Binary alloy on the ABC-stacked triangular lattice, with V₁, V₂, V₃, V₄ and V₅

The infinite ABC-stacked triangular lattice consists of the integer points (x, y, z) with x − y ≡ z mod 3, with metric R² = x² + xy + y² + 4z². Each site has an occupation n = 0 or 1, and H = Σ V nᵢnⱼ, counting each pair once, with couplings labelled by symmetry class. A solute atom has n = 1, and a host atom n = 0.

class | R² | example | pairs per site
1 | 3 | (0,0,0) to (1,1,0) | 3
2 | 5 | (0,0,0) to (1,0,1) | 3
3 | 8 | (0,0,0) to (0,2,1) | 3
4 | 9 | (0,0,0) to (3,0,0) | 3
5 | 11 | (0,0,0) to (2,1,1) | 6

Bound the least energy per site E₀ at each concentration θ from 0 to 1/2, for (V₁, V₂, V₃, V₄, V₅) = (5, 2, −2, 2, 1), (4, 2, 1, −1, 2), (4, 3, 1, 1, 1), (4, 1, 1, 1, −1) and (10, 2, 4, 1, −2).

With spatial averages θ = ⟨n⟩ and P = ⟨nᵢnⱼ⟩, the energy per site is E = 3V₁P₁ + 3V₂P₂ + 3V₃P₃ + 3V₄P₄ + 6V₅P₅. An inequality that holds in every state of a small cluster can be averaged over all the cluster's symmetry images. That makes it a linear constraint on these moments in any configuration, periodic or not. Below, a, b, c, … are the values on a cluster's sites, in order, and brackets give the classes of their pairs. Coexisting domains of two structures attain the chord between their points (θ, E). Kanamori's method proves a chord to be E₀ by writing E minus the chord as a sum of nonnegative terms.

For (5, 2, −2, 2, 1), E = 15P₁ + 6P₂ − 6P₃ + 6P₄ + 6P₅. A search of periodic cells suggests these structures, with moments (θ, P₁, P₂, P₃, P₄, P₅):
I: the pure host; (0, 0, 0, 0, 0, 0); E = 0
II: solute atoms only at (0,0,0), with periods (2,0,−1), (2,−2,1), (0,2,1) (4-site cell, space group R-3m); (1/4, 0, 0, 1/4, 0, 0); E = −3/2
III: solute atoms only where y ≡ 0 mod 2 (2-site cell, space group P2/m); (1/2, 1/6, 1/6, 1/2, 1/6, 1/6); E = 5/2

On the triangle a (0,0,0), b (3,0,0), c (1,0,1) [ac in class 2; bc in 3; ab in 4], the integer N = a+b−c has ⟨N⟩ = θ and ⟨N²⟩ = 3θ − 2P₂ − 2P₃ + 2P₄, so N(N−1) ≥ 0 gives L₁ = θ − P₂ − P₃ + P₄ ≥ 0.
Chord I–II is exact, as E + 6θ = 6L₁ + 15P₁ + 12P₂ + 6P₅ ≥ 0.
On the triangle a (0,0,0), b (3,0,0), c (0,2,1) [ac in 3; ab in 4; bc in 5], (a+b−c)(a+b−c−1) ≥ 0 gives L₂ = θ − P₃ + P₄ − P₅ ≥ 0.
On the parallelogram a (0,0,0), b (1,1,0), c (0,−1,1), d (1,0,1) [ab, cd in 1; ac, ad, bd in 2; bc in 5], N = a+b+c+d has ⟨N⟩ = 4θ and ⟨N²⟩ = 4θ + 4P₁ + 6P₂ + 2P₅, so (N−1)(N−2) ≥ 0 gives L₃ = 1 − 4θ + 2P₁ + 3P₂ + P₅ ≥ 0.
On the tetrahedron a (0,0,0), b (1,1,0), c (−1,2,0), d (0,−1,1) [ab, ac, bc in 1; ad in 2; bd, cd in 5], N = a+b+c+d has ⟨N⟩ = 4θ and ⟨N²⟩ = 4θ + 6P₁ + 2P₂ + 4P₅, so (N−1)(N−2) ≥ 0 gives L₄ = 1 − 4θ + 3P₁ + P₂ + 2P₅ ≥ 0.
Chord II–III is exact, as E − (16θ − 11/2) = (5/2)L₁ + (7/2)L₂ + (3/2)L₃ + 4L₄ ≥ 0.

The formation energies E − 27θ are −33/4 (II) and −11 (III). A linear program at fixed θ also bounds E₀, starting from the range that the one-site moment leaves each term alone (Fréchet's inequalities). The table gives its bound at the θ of II and III as larger clusters are admitted, and the worst gap there, relative to the 17/4 by which III beats a random arrangement with the same θ, which has E = 27/4.

θ | 1/4 | 1/2 | gap
each term alone (Fréchet) | −3/2 | −3 | 129%
plus L on ≤ 3 sites | −3/2 | −3 | 129%
plus L on ≤ 4 sites | −3/2 | 5/2 | 0

For (4, 2, 1, −1, 2), E = 12P₁ + 6P₂ + 3P₃ − 3P₄ + 12P₅. The candidates are:
I: θ = 0, E = 0
IV: solute atoms only where 2x + z ≡ 0 mod 6 (6-site cell, space group C2/m); (1/6, 0, 0, 0, 1/6, 0); E = −1/2
V: solute atoms only where 2x + z ≡ 0, 2 mod 6 (6-site cell, space group C2/m); (1/3, 1/6, 0, 0, 1/3, 0); E = 1
VI: solute atoms only where z ≡ 0 mod 2 (2-site cell, space group R-3m); (1/2, 1/2, 0, 0, 1/2, 0); E = 9/2

On the sites of L₂, (b+c−a)(b+c−a−1) ≥ 0 gives L₅ = θ − P₃ − P₄ + P₅ ≥ 0.
Chord I–IV is exact, as E + 3θ = 3L₅ + 12P₁ + 6P₂ + 6P₃ + 9P₅ ≥ 0.
On a (2,−1,0), b (0,0,0), c (1,1,0), d (0,3,0), e (1,0,1), f (−1,1,1), g (0,2,1), add these lines, whose means follow the arrows:
  −(a + c + e + f + g) → −5θ
  ab + ac + cd + ef + eg + fg → 6P₁
  ae + ce + cg → 3P₂
  bg + cf → 2P₃
  −bd → −P₄
  af + ag + de + df → 4P₅
Over 2⁷ states the least sum is −1, so L₆ = 1 − 5θ + 6P₁ + 3P₂ + 2P₃ − P₄ + 4P₅ ≥ 0.
Chord IV–V is exact, as E − (9θ − 2) = L₅ + 2L₆ + 3P₅ ≥ 0.
On the tetrahedron a (0,0,0), b (−2,1,0), c (1,0,1), d (0,2,1) [ab, cd in 1; ac in 2; ad in 3; bc, bd in 5], N = a+b+c+d has ⟨N⟩ = 4θ and ⟨N²⟩ = 4θ + 4P₁ + 2P₂ + 2P₃ + 4P₅, so (N−1)(N−2) ≥ 0 gives L₇ = 1 − 4θ + 2P₁ + P₂ + P₃ + 2P₅ ≥ 0.
On a (0,0,0), b (0,3,0), c (1,0,1), d (−1,1,1), e (2,1,1) [cd, ce in 1; ac, ad in 2; be in 3; ab, de in 4; ae, bc, bd in 5], N = b+c+d−a−e has ⟨N⟩ = θ and ⟨N²⟩ = 5θ − 4P₂ − 2P₃ − 4P₄ + 6P₅, so N(N−1) ≥ 0 gives L₈ = 2θ − 2P₂ − P₃ − 2P₄ + 3P₅ ≥ 0.
On a (0,0,0), b (1,1,0), c (−1,2,0), d (1,0,1), e (2,1,1), f (0,2,1) [ab, ac, bc, de, df, ef in 1; ad, bd, be, bf, cf in 2; af, cd in 3; ae, ce in 5], N = a+b+c+d+e+f has ⟨N⟩ = 6θ and ⟨N²⟩ = 6θ + 12P₁ + 10P₂ + 4P₃ + 4P₅, so (N−2)(N−3) ≥ 0 gives L₉ = 3 − 12θ + 6P₁ + 5P₂ + 2P₃ + 2P₅ ≥ 0.
Chord V–VI is exact, as E − (21θ − 6) = (3/2)L₇ + (3/2)L₈ + (3/2)L₉ + (3/2)P₅ ≥ 0.
The formation energies E − 30θ are −11/2 (IV), −9 (V) and −21/2 (VI). At θ = 1/2 the linear program's bound, with Fréchet's inequalities always kept, drops from 9/2 to 25/6 without L₇, 41/10 without L₈ and 4 without L₉. No other single L matters there.

For (4, 3, 1, 1, 1), E = 12P₁ + 9P₂ + 3P₃ + 3P₄ + 6P₅. The candidates are:
I: θ = 0, E = 0
VII: solute atoms only at (0,0,0), with periods (4,−2,0), (2,2,0), (2,0,2) (8-site cell, space group R-3m); (1/8, 0, 0, 0, 0, 0); E = 0
II: θ = 1/4, E = 3/4
VIII: solute atoms only at (0,0,0), (3,0,0), (1,0,1), with periods (4,−2,0), (2,2,0), (2,0,2) (8-site cell, space group C2/m); (3/8, 1/12, 1/12, 1/4, 1/12, 1/12); E = 13/4
III: θ = 1/2, E = 13/2

Chord I–VII is exact, as E = 12P₁ + 9P₂ + 3P₃ + 3P₄ + 6P₅ ≥ 0.
On a (0,0,0), b (1,1,0), c (−1,2,0), d (0,3,0), e (1,0,1), f (−1,1,1), g (2,1,1), k (0,2,1), add:
  −(a + b + c + d + e + f + g + k) → −8θ
  ab + ac + bc + bd + cd + ef + eg + ek + fk + gk → 10P₁
  ae + af + be + bg + bk + cf + ck + dk → 8P₂
  ak + bf + ce + dg → 4P₃
  ad + fg → 2P₄
  ag + cg + de + df → 4P₅
Over 2⁸ states the least sum is −1, so L₁₀ = 1 − 8θ + 10P₁ + 8P₂ + 4P₃ + 2P₄ + 4P₅ ≥ 0.
Chord VII–II is exact, as E − (6θ − 3/4) = (3/4)L₁₀ + (9/2)P₁ + 3P₂ + (3/2)P₄ + 3P₅ ≥ 0.
On the tetrahedron a (0,0,0), b (0,3,0), c (1,0,1), d (−1,1,1) [cd in 1; ac, ad in 2; ab in 4; bc, bd in 5], N = a+b+c+d has ⟨N⟩ = 4θ and ⟨N²⟩ = 4θ + 2P₁ + 4P₂ + 2P₄ + 4P₅, so (N−1)(N−2) ≥ 0 gives L₁₁ = 1 − 4θ + P₁ + 2P₂ + P₄ + 2P₅ ≥ 0.
On the centred triangle a (0,0,0), b (3,0,0), c (1,1,0), d (0,3,0) [ac, bc, cd in 1; ab, ad, bd in 4], N = a+b+c+d has ⟨N⟩ = 4θ and ⟨N²⟩ = 4θ + 6P₁ + 6P₄, so (N−1)(N−2) ≥ 0 gives L₁₂ = 1 − 4θ + 3P₁ + 3P₄ ≥ 0.
On the sites of L₁₀, add:
  −2(a + b + c + d + e + f + g + k) → −16θ
  ab + ac + bc + bd + cd + ef + eg + ek + fk + gk → 10P₁
  ae + af + be + bg + bk + cf + ck + dk → 8P₂
  ak + bf + ce + dg → 4P₃
  ad + fg → 2P₄
  ag + cg + de + df → 4P₅
Over 2⁸ states the least sum is −3, so L₁₃ = 3 − 16θ + 10P₁ + 8P₂ + 4P₃ + 2P₄ + 4P₅ ≥ 0.
Chord II–VIII is exact, as E − (20θ − 17/4) = (3/8)L₃ + (3/4)L₄ + (9/16)L₁₁ + (5/16)L₁₂ + (3/4)L₁₃ ≥ 0.
On the sites of L₁₀, add:
  −3(a + b + c + d + e + f + g + k) → −24θ
  ab + ac + bc + bd + cd + ef + eg + ek + fk + gk → 10P₁
  ae + af + be + bg + bk + cf + ck + dk → 8P₂
  ak + bf + ce + dg → 4P₃
  ad + fg → 2P₄
  ag + cg + de + df → 4P₅
Over 2⁸ states the least sum is −6, so L₁₄ = 3 − 12θ + 5P₁ + 4P₂ + 2P₃ + P₄ + 2P₅ ≥ 0.
Chord VIII–III is exact, as E − (26θ − 13/2) = (3/8)L₃ + (3/4)L₄ + (9/16)L₁₁ + (5/16)L₁₂ + (3/2)L₁₄ ≥ 0.
The formation energies E − 33θ are −33/8 (VII), −15/2 (II), −73/8 (VIII) and −10 (III). At θ = 1/2 the linear program's bound drops from 13/2 to 51/8 without L₁₁ and 104/17 without L₁₄. No other single L matters there.

For (4, 1, 1, 1, −1), E = 12P₁ + 3P₂ + 3P₃ + 3P₄ − 6P₅. The candidates are:
I: θ = 0, E = 0
IX: solute atoms only where 7x + 2y − z ≡ 0 mod 18 (6-site cell, space group P-1); (1/6, 0, 0, 0, 0, 1/12); E = −1/2
X: solute atoms only where 2x − 3y + z ≡ 0, 2, 4 mod 12 (12-site cell, space group C2/m); (1/4, 1/36, 1/18, 0, 0, 5/36); E = −1/3
XI: solute atoms only at (0,0,0), (−2,1,0), (2,2,0), (1,4,0), (1,0,1), (2,1,1), (4,3,1), with periods (5,0,−1), (5,−5,1), (0,5,1) (25-site cell, space group R-3m); (7/25, 1/25, 2/25, 0, 0, 4/25); E = −6/25
XII: solute atoms only where 7x + 2y − z ≡ 0, 6 mod 18 (6-site cell, space group P-1); (1/3, 1/18, 1/9, 0, 1/18, 7/36); E = 0
XIII: solute atoms only where x + z ≡ 0 mod 2 (2-site cell, space group C2/m); (1/2, 1/6, 1/3, 0, 1/6, 1/3); E = 3/2

On (0,0,0), (−1,2,0), (2,1,1) [ab in 1; ac, bc in 5], (a+b−c)(a+b−c−1) ≥ 0 gives L₁₅ = θ + P₁ − 2P₅ ≥ 0.
Chord I–IX is exact, as E + 3θ = 3L₁₅ + 9P₁ + 3P₂ + 3P₃ + 3P₄ ≥ 0.
On the sites of L₄, N = a+b+c−d has ⟨N⟩ = 2θ and ⟨N²⟩ = 4θ + 6P₁ − 2P₂ − 4P₅, so N(N−1) ≥ 0 gives L₁₆ = θ + 3P₁ − P₂ − 2P₅ ≥ 0.
On the octahedron a (0,0,0), b (1,1,0), c (−1,2,0), d (1,0,1), e (−1,1,1), f (0,2,1) [ab, ac, bc, de, df, ef in 1; ad, ae, bd, bf, ce, cf in 2; af, be, cd in 3], N = a+b+c+d+e+f has ⟨N⟩ = 6θ and ⟨N²⟩ = 6θ + 12P₁ + 12P₂ + 6P₃, so (N−1)(N−2) ≥ 0 gives L₁₇ = 1 − 6θ + 6P₁ + 6P₂ + 3P₃ ≥ 0.
Chord IX–X is exact, as E − (2θ − 5/6) = L₁₅ + 2L₁₆ + (5/6)L₁₇ + (1/2)P₃ + 3P₄ ≥ 0.
On a (0,1,−1), b (2,−1,0), c (0,0,0), d (−2,1,0), e (1,1,0), f (−1,2,0), g (0,3,0), k (1,0,1), l (−1,1,1), m (0,2,1), add:
  −(b + d + g) − 4(a + c + e + f) → −19θ
  4(ce + cf + ef) + 2(bc + be + cd + df + eg + fg) + kl + km + lm → 27P₁
  4(ac + ae + af) + bk + dl + gm → 15P₂
  2(ab + ad + ag) → 6P₃
  2(bf + cg + de) → 6P₄
  −(bl + bm + dk + dm + gk + gl) → −6P₅
Over 2¹⁰ states the least sum is −4, so L₁₈ = 4 − 19θ + 27P₁ + 15P₂ + 6P₃ + 6P₄ − 6P₅ ≥ 0.
Chord X–XI is exact, as E − ((28/9)θ − 10/9) = L₁₅ + (7/6)L₁₆ + (5/18)L₁₈ + (4/3)P₃ + (4/3)P₄ ≥ 0.
Chord XI–XII is exact, as E − ((9/2)θ − 3/2) = (1/2)L₁₂ + (3/2)L₁₅ + (3/4)L₁₆ + (1/4)L₁₈ + (3/2)P₃ ≥ 0.
On the rectangle a (0,0,0), b (1,1,0), c (−1,1,1), d (0,2,1) [ab, cd in 1; ac, bd in 2; ad, bc in 3], N = a+b+c+d has ⟨N⟩ = 4θ and ⟨N²⟩ = 4θ + 4P₁ + 4P₂ + 4P₃, so (N−1)(N−2) ≥ 0 gives L₁₉ = 1 − 4θ + 2P₁ + 2P₂ + 2P₃ ≥ 0.
On the rhombus a (2,−1,0), b (0,0,0), c (3,0,0), d (1,1,0) [ab, ac, ad, bd, cd in 1; bc in 4], N = a+b+c+d has ⟨N⟩ = 4θ and ⟨N²⟩ = 4θ + 10P₁ + 2P₄, so (N−1)(N−2) ≥ 0 gives L₂₀ = 1 − 4θ + 5P₁ + P₄ ≥ 0.
Chord XII–XIII is exact, as E − (9θ − 3) = (3/4)L₁₂ + 3L₁₅ + (3/2)L₁₉ + (3/4)L₂₀ ≥ 0.
The formation energies E − 15θ are −3 (IX), −49/12 (X), −111/25 (XI), −5 (XII) and −6 (XIII). At θ = 1/2 the linear program's bound drops from 3/2 to 51/40 without L₁₂ and 5/6 without L₁₅. No other single L matters there.

For (10, 2, 4, 1, −2), E = 30P₁ + 6P₂ + 12P₃ + 3P₄ − 12P₅. The candidates are:
I: θ = 0, E = 0
IX: θ = 1/6, E = −1
XIV: solute atoms only at (0,0,0), with periods (1,0,1), (3,−2,−1), (1,2,−1) (4-site cell, space group C2/m); (1/4, 0, 1/12, 0, 0, 1/12); E = −1/2
XII: θ = 1/3, E = 1/6
XIII: θ = 1/2, E = 7/2

Chord I–IX is exact, as E + 6θ = 6L₁₅ + 24P₁ + 6P₂ + 12P₃ + 3P₄ ≥ 0.
Chord IX–XIV is exact, as E − (6θ − 2) = 6L₁₆ + 2L₁₇ + 6P₃ + 3P₄ ≥ 0.
Chord XIV–XII is exact, as E − (8θ − 5/2) = (9/2)L₁₆ + (1/2)L₁₇ + (1/2)L₁₈ + (15/2)P₃ ≥ 0.
Chord XII–XIII is exact, as E − (20θ − 13/2) = L₁₂ + L₁₅ + 5L₁₆ + (11/2)L₁₉ + P₃ ≥ 0.
The formation energies E − 39θ are −15/2 (IX), −41/4 (XIV), −77/6 (XII) and −16 (XIII). At θ = 1/2 the linear program's bound drops from 7/2 to 13/4 without L₁₅ and 33/10 without L₁₆. No other single L matters there.

The searches whose results were kept took 0.7 s, with candidate clusters and inequalities already listed.